Sturmian bounds for Li₄H₃¹⁴⁺ as a piece of the simple cubic lattice

Nuclei 1–7, of charges 3, 3, 1, 1, 1, 3, 3, are fixed at (0,0,1), (0,1,1), (1,0,0), (1,0,1), (1,1,1), (2,0,1) and (2,1,1), in units of 0.6. An electron in ℝ³, at distances r₁, …, r₇ from them, has H = −½Δ − 3/r₁ − 3/r₂ − 1/r₃ − 1/r₄ − 1/r₅ − 3/r₆ − 3/r₇ in atomic units. We enclose its ground energy E.

Bounds are rounded outwards (lower ones down, upper ones up), and the ratios Mv/v up for E's lower bound and down for its upper one. Gaps and percentages of −E come from the printed bounds.

The point group Cs makes the sites within {1,6} and {2,7} equivalent. The table gives the distances Rᵢⱼ, the potential of the other charges Zⱼ, and ⟨H⟩ (rounded up) in each nucleus's own 1s orbital. Distances, overlaps and matrices are shown rounded, but used unrounded.
site | to 1 | to 2 | to 3 | to 4 | to 5 | to 6 | to 7 | Σ Zⱼ/Rᵢⱼ | 1s energy
1 | 0 | 0.6 | 0.849 | 0.6 | 0.849 | 1.2 | 1.34 | 13.8 | −17.6
2 | 0.6 | 0 | 1.04 | 0.849 | 0.6 | 1.34 | 1.2 | 13.5 | −17.4
3 | 0.849 | 1.04 | 0 | 0.6 | 0.849 | 0.849 | 1.04 | 15.7 | −11.1
4 | 0.6 | 0.849 | 0.6 | 0 | 0.6 | 0.6 | 0.849 | 20.4 | −12.0
5 | 0.849 | 0.6 | 0.849 | 0.6 | 0 | 0.849 | 0.6 | 19.9 | −11.9
Site 1 gives E ≤ −17.6, and merging all 15 units of charge gives E ≥ −112.5.

In the inner product of −½Δ + k²/2, k/rᵢ = Σₙ Pᵢₙ/n, where Pᵢₙ projects on the n² Sturmians of shell n about site i (hydrogen orbitals, all with exponent k). So H ≥ −k²/2 exactly when K = Σ ZᵢPᵢₙ/n is at most k (Birman–Schwinger). Past shell N, replacing 1/n by 1/(N+1) raises K and gives a lower bound on E, while replacing it by 0 gives an upper bound. As Σₙ Pᵢₙ = 1, either leaves a finite matrix.

For N = 1, K ≤ 7.5 + ½Σ ZᵢPᵢ₁, and that sum's nonzero eigenvalues are those of Mᵢⱼ = S(Rᵢⱼ)Zⱼ, with the overlap S(R) = (1+kR)e^(−kR). For a positive v, the top one lies between the least and greatest (Mv)ᵢ/vᵢ (Collatz–Wielandt). At k = 9.2, S(0.6) = 0.026, S(0.849) = 0.0036, S(1.04) = 0.00074 and the rest are under 0.0005. Here are M, with its columns summed over equivalent sites, and a v:
M | 1,6 | 2,7 | 3 | 4 | 5 | v | Mv/v
1 | 3.001 | 0.079 | 0.004 | 0.026 | 0.004 | 1 | 3.113
2 | 0.079 | 3.001 | 0.001 | 0.004 | 0.026 | 1 | 3.110
3 | 0.022 | 0.004 | 1 | 0.026 | 0.004 | 1 | 1.056
4 | 0.157 | 0.022 | 0.026 | 1 | 0.026 | 1 | 1.231
5 | 0.022 | 0.157 | 0.004 | 0.026 | 1 | 1 | 1.208
So K ≤ 7.5 + 3.113/2 ≤ 9.2, and E ≥ −42.32.
For the upper bound, K ≥ Σ ZᵢPᵢ₁. At k = 4.3, S(0.6) = 0.271, S(0.849) = 0.121, S(1.04) = 0.063, S(1.2) = 0.035 and S(1.34) = 0.021. Here are M, with its columns summed over equivalent sites, and a v:
M | 1,6 | 2,7 | 3 | 4 | 5 | v | Mv/v
1 | 3.106 | 0.877 | 0.121 | 0.271 | 0.121 | 8 | 4.322
2 | 0.877 | 3.106 | 0.063 | 0.121 | 0.271 | 8 | 4.301
3 | 0.726 | 0.376 | 1 | 0.271 | 0.121 | 3 | 4.723
4 | 1.628 | 0.726 | 0.271 | 1 | 0.271 | 6 | 4.544
5 | 0.726 | 1.628 | 0.121 | 0.271 | 1 | 6 | 4.469
So K reaches 4.301 ≥ 4.3, and E ≤ −9.245.

More shells, with k tuned, give these bounds in interval arithmetic. Only functions invariant under Cs are needed, as the ground state is positive.
N | functions | tail 15/(N+1) | lower | upper | gap/(−E) | time
1 | 5 | 15/2 | −41.0 | −9.3 | 154% | 30 ms
2 | 22 | 5 | −26.3 | −13.7 | 61% | 30 ms
3 | 58 | 15/4 | −22.3 | −17.3 | 24% | 30 ms
4 | 120 | 3 | −21.2 | −19.4 | 8.7% | 50 ms
6 | 350 | 15/7 | −20.79 | −20.43 | 1.7% | 0.2 s
8 | 768 | 5/3 | −20.72 | −20.56 | 0.78% | 0.8 s
11 | 1870 | 5/4 | −20.680 | −20.621 | 0.29% | 5.2 s
From N = 6 to 11 the gap falls like N^−3.0. The upper bound passes site 1's −17.6 by N = 4. An uncertified Ritz calculation in 373 Gaussians gives −20.658.

A cut only misprices the weight beyond it. Here, uncertified, are the N = 11 trial state's weights ⟨Pᵢₙ⟩ in percent, the Gaussians' ⟨1/rᵢ⟩ = −∂E/∂Zᵢ, and the same derivative of the N = 2 lower bound.
site | n=1 | 2 | 3 | 4 | 5 | n>5 | ⟨1/rᵢ⟩ | at N=2
1 | 16.5 | 22.4 | 23.1 | 16.9 | 11.4 | 9.7 | 1.71 | 3.24
2 | 14.8 | 21.6 | 23.9 | 17.8 | 11.8 | 10.1 | 1.65 | 3.22
3 | 3.3 | 17.6 | 36.9 | 28.7 | 7.5 | 6.0 | 1.33 | 2.13
4 | 19.0 | 36.7 | 30.2 | 9.1 | 2.1 | 2.9 | 1.98 | 2.29
5 | 16.5 | 35.3 | 32.5 | 10.5 | 2.1 | 3.1 | 1.90 | 2.28
So ⟨−½Δ⟩ ≈ −20.66 + 6×1.71 + 6×1.65 + 1.33 + 1.98 + 1.90 ≈ 4.7. Cutting only some sites from 8 shells to 2 drops the lower bound from −20.72 to −22.28 for {2,7} (7.6% of −E), −22.22 for {1,6} (7.3%), −20.92 for {3} (0.97%), −20.80 for {4} (0.39%) and −20.80 for {5} (0.39%).

Changing the charge of {1,6}, at N = 8:
charge | E
0.75 | [−14.001, −13.913]
1.5 | [−16.055, −15.963]
2.25 | [−18.27, −18.16]
3 | [−20.72, −20.56]
3.75 | [−23.51, −23.23]
4.5 | [−26.85, −26.25]
E is concave in it, with slope −2⟨1/r₁⟩. So the chords from 3 to 2.25 and 3.75 prove 1.5 ≤ ⟨1/r₁⟩ ≤ 1.97.